A lower bound from overlapping impurity models for a 14-site piece of the square lattice in the Hubbard model

The sites, with one orbital each, lie on a square grid:

 1   2       3
 4   5   6   7   8
     9  10  11  12
        13  14

The 18 nearest-neighbour bonds are 1–2, 4–5–6–7–8, 9–10–11–12, 13–14, 1–4, 2–5, 3–7, 5–9, 6–10, 7–11, 8–12, 10–13 and 11–14. The Hamiltonian is H = −t Σ hᵢⱼ + U Σ nᵢ↑nᵢ↓, where hᵢⱼ = Σσ (c†ᵢσ cⱼσ + h.c.) hops along a bond. Here t = 1 and U = 1, so energies are in units of t.

We bound E₀, the lowest energy of this finite lattice model with 13 electrons, by writing H as small impurity models plus free electrons.

Bounds are rounded outwards (lower ones down, upper ones up). Gaps and their percentages come from the printed numbers.

The one-electron levels are ±2.949, ±2.202, ±1.605, ±1.185, ±0.687 and 0 (four times), so 13 free electrons leave an open shell, with three in the four orbitals at 0. The best determinant found, with Sᶻ = 3/2, gives −14.535 and a matrix-product state of bond dimension 320 gives E₀ ≤ −14.701. The difference, 0.166, serves as the correlation energy.

Let P be the spin-summed density matrix of free electrons at a temperature τ. For τ = 0.1, the best of seven tried for single sites, the chemical potential is −0.05 and the occupations, each rounded from its full value, are over 1.99 (×5), 0.75 (×4) and under 0.01 (×5). In P, site i is tied to just one other orbital, its bath fᵢ ∝ Σ Pᵢⱼcⱼ over j ≠ i. Since n↑n↓ = 0.5(n − 1)² + 0.5(n − 1), we take from H, for each site, the two-orbital piece 0.5(nᵢ − 1)² − vΣσ(c†ᵢσfᵢσ + h.c.) + a(nᵢ − 1) + b(Σσ f†ᵢσfᵢσ − 1), with fᵢ normalized. What remains has no interaction, and the lowest energies of all the parts add up to a lower bound, although the fᵢ overlap. A piece's lowest energy is taken over all electron numbers. Below, fᵢ is row i of 100P, rounded and without its smallest entries, for the first of the equivalent sites; v, a and b are tuned; and the slack is the piece's mean in the symmetry-averaged trial state less its bound.

sites | fᵢ ∝ | v | a | b | energy ≥ | slack
1 | 57c₂ + 57c₄ − 22c₉ − 15c₆ + 9c₁₃ + 7c₃ + 6c₅ − 6c₁₀ + 6c₁₁ + 6c₁₄ − 3c₈ | 0.21 | −0.04 | −0.19 | −0.2520 | 0.065
2, 4 | 57c₁ + 39c₅ + 12c₄ − 11c₁₀ + 7c₁₄ | 0.16 | −0.01 | −0.12 | −0.1597 | 0.064
3 | 71c₇ − 36c₁₂ − 12c₁₀ − 9c₅ + 8c₆ − 8c₉ + 7c₁ + 4c₁₄ | 0.17 | −0.02 | −0.09 | −0.1736 | 0.060
5 | 50c₉ + 41c₆ + 39c₂ + 39c₄ − 12c₁₃ − 10c₁₁ − 9c₃ + 6c₁ + 6c₁₀ − 6c₁₄ | 0.22 | −0.05 | −0.2 | −0.2675 | 0.076
6 | 49c₇ + 41c₅ + 39c₁₀ − 24c₁₂ − 17c₁₄ − 15c₁ + 8c₃ + 8c₉ | 0.2 | −0.04 | −0.17 | −0.2282 | 0.074
7 | 71c₃ + 49c₆ + 35c₈ + 27c₁₁ − 22c₉ − 9c₁₃ | 0.59 | 0.23 | 0.15 | −0.9580 | 0.022
8 | 71c₁₂ + 35c₇ − 17c₁₄ − 12c₁₀ + 8c₁₁ − 8c₁₃ − 3c₁ | 0.18 | −0.03 | −0.15 | −0.1985 | 0.123
9 | 51c₁₀ + 50c₅ − 22c₁ − 22c₇ − 21c₁₄ + 12c₁₂ − 8c₃ + 8c₆ | 0.17 | −0.03 | −0.13 | −0.1751 | 0.066
10 | 51c₉ + 43c₁₃ + 39c₆ + 31c₁₁ − 12c₃ − 12c₈ − 11c₂ − 11c₄ − 6c₁ + 6c₅ + 6c₁₄ | 0.23 | −0.07 | −0.21 | −0.2841 | 0.074
11 | 51c₁₂ + 48c₁₄ + 31c₁₀ + 27c₇ − 10c₅ + 8c₈ + 8c₁₃ + 6c₁ | 0.21 | −0.04 | −0.18 | −0.2454 | 0.130
12 | 71c₈ + 51c₁₁ − 36c₃ − 24c₆ − 20c₁₃ + 12c₉ | 0.41 | 0.31 | 0.18 | −0.6127 | 0.020
13 | 64c₁₄ + 43c₁₀ − 20c₁₂ − 12c₅ + 9c₁ − 9c₇ − 8c₈ + 8c₁₁ | 0.19 | −0.03 | −0.16 | −0.2129 | 0.122
14 | 64c₁₃ + 48c₁₁ − 21c₉ − 17c₆ − 17c₈ + 7c₂ + 7c₄ + 6c₁ − 6c₅ + 6c₁₀ + 4c₃ | 0.21 | −0.03 | −0.18 | −0.2464 | 0.063

The 14 pieces add up to at least −4.1738. H's one-body matrix less theirs has eigenvalues e = −2.128, −1.398, −0.825, −0.433, −0.040 (twice), −0.038, −0.037, −0.033, −0.031, 0.910, 1.025, 1.909 and 2.590, and the remainder is Σ e(n − 1) over those orbitals, plus (U/2)(13 − 14) = −0.5. With 13 electrons Σ e(n − 1) is at least −11.198, so E₀ ≥ −0.5 − 11.198 − 4.1738 = −15.8718. The 14 pieces' slacks add up to 1.023, which is 87% of the 1.1708 between this and the upper bound.

With P unrounded, τ sets how far the baths reach. A piece can also be a bond with its baths (orthogonalized to it and each other), any one-body terms and tuned shares of U. Each bound is found and verified in about 0.3 s for sites and 2.3 s for bonds, and gaps are shares of the correlation energy.

τ | neighbours' share of Σ Pᵢⱼ², i ≠ j | E₀ ≥ from 14 sites | gap | E₀ ≥ from 18 bonds | gap
0.1 | 87% | −15.822 | 675% | −15.393 | 417%
0.2 | 88% | −15.837 | 684% | −15.384 | 411%
0.3 | 90% | −15.886 | 714% | −15.375 | 406%
0.5 | 94% | −16.002 | 784% | −15.388 | 414%
0.7 | 96% | −16.093 | 839% | −15.410 | 427%
1 | 98% | −16.160 | 879% | −15.434 | 442%
2 | 99.7% | −16.247 | 931% | −15.471 | 464%

Without baths, the bounds and gaps are −17.258 (1540%) for sites, −16.714 (1213%) for bonds and −16.260 (939%) for triples. At best, −15.375 ≤ E₀ ≤ −14.701. At other U, the best of those temperatures give:

U | best determinant | E₀ ≤ | τ | E₀ ≥ from sites | gap | τ | E₀ ≥ from bonds | gap
0.5 | −15.8821 | −15.9147 | 0.1 | −16.5135 | 1837% | 0.1 | −16.2451 | 1013%
2 | −12.018 | −12.645 | 0.3 | −14.767 | 338% | 0.7 | −13.786 | 182%
4 | −8.488 | −9.732 | 0.7 | −13.076 | 269% | 1 | −11.327 | 128%
8 | −5.403 | −6.846 | 2 | −10.955 | 285% | 2 | −8.888 | 142%